Weighted clusters for the spin-1/2 Heisenberg model on a bond-depleted triangular lattice, J = (0.3, 1, 0.5, 0.6)

Spins 1/2 sit on an infinite triangular lattice with 1/12 of its bonds removed. Its 2D cell has four sites (A1, A2, B1, B2), and B2(−1,1) is B2 shifted by (−1,1) cells. Each cell's eleven bonds form four symmetry classes:
class 1, J₁ = 0.3: A1–B1, A1–B2(−1,1), A2–B1(1,−1), A2–B2 (making squares)
class 2, J₂ = 1: A1–B1(1,0), A1–B2, A2–B1, A2–B2(−1,0) (making squares)
class 3, J₃ = 0.5: B1–B2(−1,0) (making dimers)
class 4, J₄ = 0.6: A1–A2, A1–A2(0,1) (making chains)
H = Σ J Sᵢ·Sⱼ counts each bond once, with ħ = 1. Bound the ground-state energy per site, e.

Bounds are rounded outwards (lower ones down, upper ones up). Unless stated otherwise, gaps and percentages come from the printed numbers.

Let c₁, c₂, c₃, c₄ be the means of ⟨S·S⟩ over each class. Then e = 0.3 c₁ + c₂ + 0.125 c₃ + 0.3 c₄. Adding angular momenta shows 2c₂ ≥ −1 on a two-arm star (A1, B2, B1(1,0)), c₁ + c₂ + c₄ ≥ −3/4 on a triangle (A1, A2, B2) and 2c₂ + c₃ ≥ −3/4 on a triangle (A2, B1, B2(−1,0)). Multiplying by 0.225, 0.3 and 0.125 and summing gives e ≥ −0.5438.

Any state bounds e from above. These repeat a unit along the given cell vectors, perhaps with commuting or disjoint gates on top, so that interval arithmetic can evaluate them on the infinite lattice.
optimized unit | repeated by | e ≤
16 unentangled spins | (2,−1) (0,2) | −0.2384
twelve spins with 33 commuting gates exp(−iθSᶻSᶻ), one a bond, in local axes | (1,1) (1,−2) | −0.3809
one 16-site cluster | (2,0) (0,2) | −0.4710
one 16-site cluster joined by two 4-site gates | (2,−2) (1,1) | −0.4713

For Anderson's cluster bound, spread one cell's total couplings, 1.2 for c₁, 4 for c₂, 0.5 for c₃ and 1.2 for c₄, over the matching terms in a cluster, to make an operator W. Averaged over its symmetry copies, ⟨W⟩ = 4e in the ground state, so e ≥ λ/4 for its lowest eigenvalue λ. The weights can be tuned, and other terms added with weights that cancel over equivalent places, since neither changes that average. These are six of 50 clusters tried with tuned weights, each the best trade-off of bound and simplicity in its size range, except III, picked as a weaker contrast:
I, B1 with its five neighbours: B1, B2(−1,0), A2, A1(−1,0), A1, A2(−1,1)
II, A1 with its six neighbours and one further site: A1, B2, B1(1,0), A2(1,0), A2, A2(0,1), B1, B2(−1,1)
III, a class-1 square with six of its ten neighbours: A1, B1, A2(−1,1), B2(−1,1), B1(0,1), B2(−1,0), A2, A1(−1,0), A2(0,1), A1(−1,1)
IV, A1 with its six neighbours and four further sites: A1, B2, B1(1,0), A2(1,0), B1, B2(−1,1), A2(−1,1), A2, A2(0,1), A1(1,0), A1(1,−1)
V, A1 with its six neighbours and six further sites: A1, B2, B1(1,0), A2(1,0), B1, B2(−1,1), A2(−1,1), A2, A2(0,1), B1(0,1), B2(−1,0), A1(1,0), A1(1,−1)
VI, a class-3 bond with its six neighbours and eight further sites: B1, B2(−1,0), A2, A1(−1,0), A1, A1(0,−1), A2(−1,0), A2(−1,1), B1(0,−1), B2(−1,1), B2, B1(−1,0), B1(1,−1), B2(−2,1), A1(1,−1), A2(−2,1)

The table has certified lower bounds on e, with the number of free weights in brackets. The gap is from a row's best bound to the best trial state's energy, relative to that energy's magnitude, 0.4713.
cluster | sites | bonds by class | equal weights | tuned weights | added pair terms | added four-site terms | gap | seconds
I | 6 | 2+4+1+2 | −0.4845 | −0.4844 (1) | none free | none free | 2.8% | <0.1
II | 8 | 4+6+1+2 | −0.5563 | −0.4791 (3) | none free | none free | 1.7% | 0.2
III | 10 | 4+8+2+4 | −0.4843 | −0.4842 (1) | none free | none free | 2.7% | 0.2
IV | 11 | 8+6+1+4 | −0.5643 | −0.4772 (6) | −0.4771 (12) | −0.4762 (78) | 1.0% | 5
V | 13 | 8+8+3+4 | −0.5126 | −0.4753 (8) | −0.4748 (18) | not run | 0.74% | 2
VI | 16 | 16+8+1+4 | −0.6086 | −0.4758 (4) | −0.4754 (11) | not run | 0.87% | 30
On V, tuned weights close 90% of the gap from −0.5126 and added pair terms 1.2%. The 8 sites of II beat the 10 of III by 0.0051.

Number the sites of V from 1 to 13. Each row's terms share its weight evenly.
for | terms | equal weight | mean in a ground state of that W | tuned weight
c₁ | 1–5, 1–6 | 0.3 | −0.062 | 0.42
c₁ | 2–8, 3–9 | 0.3 | −0.024 | 0.41
c₁ | 2–13, 3–12 | 0.3 | 0.121 | 0.37
c₁ | 5–7, 6–7 | 0.3 | −0.426 | 0
c₂ | 1–2, 1–3 | 1 | −0.490 | 2.63
c₂ | 2–4, 3–4 | 1 | −0.445 | 1.04
c₂ | 5–8, 6–9 | 1 | −0.379 | 0.18
c₂ | 8–11, 9–10 | 1 | −0.593 | 0.15
c₃ | 2–3 | 1/6 | 0.247 | 0.4
c₃ | 5–11, 6–10 | 1/3 | 0.227 | 0.1
c₄ | 1–8, 1–9 | 0.6 | −0.019 | 0.81
c₄ | 4–12, 4–13 | 0.6 | −0.218 | 0.39
Equal weights let c₂ be −0.593 on 8–11 but −0.379 on the equivalent 5–8. Tuning gives these two terms the weights 0.075 and 0.090, and both means become −0.490 in a mixture of the tuned W's lowest states. For total Sᶻ = 1/2, 3/2, 5/2, 7/2, 9/2, W's lowest levels are −1.9016, −1.9016, −1.9016, −1.7937, −1.6893, and no other sector goes below the least of them. With these rounded weights, interval Cholesky factorization proves W ≥ −1.9016, so e ≥ −0.4754. The table's −0.4753 comes from a separate certificate, with the weights tuned to seven decimals.

That optimum still tells apart operators that the lattice makes equivalent. Added terms equalize the sets (a), (b) and (c) in turn, each the best of up to four tried, using six of the ten further free weights.
set | added terms | mean just before its turn | weight
(a) | S·S on 2–7, 3–7 | −0.004 | 0.008
(a) | S·S on 5–13, 6–12 | −0.262 | −0.012
(a) | S·S on 10–12, 11–13 | −0.236 | 0.004
(b) | S·S on 1–10, 1–11 | 0.025 | −0.157
(b) | S·S on 2–9, 3–8 | 0.028 | 0.083
(b) | S·S on 2–12, 3–13 | 0.042 | 0.078
(b) | S·S on 7–10, 7–11 | −0.032 | −0.004
(c) | S·S on 2–6, 3–5 | 0.007 | 0.107
(c) | S·S on 2–11, 3–10 | −0.001 | −0.107
The twelve earlier weights are now 0.479, 0.31, 0.408, 0.003, 3.033, 0.682, 0.161, 0.124, 0.438, 0.062, 0.827, 0.373. With this rounding, W ≥ −1.8995, so e ≥ −0.4749, a gain of 0.0005. With unrounded weights, the three steps bring 42%, 32% and 26% of the gain. The table's −0.4748 comes from a separate certificate, with all 18 free weights tuned to seven decimals.

The best lower bound is the table's entry for V with added pair terms, whose certificate isn't printed. So −0.4748 ≤ e ≤ −0.4713, which is 0.2329 to 0.2364 below the unentangled state's −0.2384. Diagonalizing 20 sites with periods (2,−1) (1,−3) gives an uncertified −0.4744.
uncertified mean | optimum of cluster V | best trial state | difference × coefficient in e
c₁ | −0.0106 | −0.0030 | 0.0023
c₂ | −0.4917 | −0.4969 | −0.0052
c₃ | 0.2434 | 0.2477 | 0.0005
c₄ | −0.0342 | −0.0150 | 0.0058
The last column adds up to 0.0034, which differs from cluster V's gap of 0.0035 owing to rounding.

Retuning cluster V, without added terms, at other values of J₃ gives these bounds, beside its uncertified means:
J₃ | e ≥ | c₁ | c₂ | c₃ | c₄
−0.1 | −0.5118 | −0.01 | −0.49 | 0.25 | −0.03
0.1 | −0.4996 | −0.02 | −0.49 | 0.24 | −0.03
0.3 | −0.4874 | −0.02 | −0.49 | 0.24 | −0.03
0.7 | −0.4634 | −0.03 | −0.49 | 0.24 | −0.03
0.9 | −0.4517 | −0.04 | −0.48 | 0.23 | −0.03
1.3 | −0.4314 | −0.08 | −0.42 | 0.11 | −0.07
Used as a trial state at another J₃, the original ground state has energy e + (0.25 c₃)(J₃ − 0.5), which can't be below that row's bound. Since e ≤ −0.4713, J₃ = 1.3 gives c₃ ≥ (−0.4314 + 0.4713)/0.2 ≥ 0.199.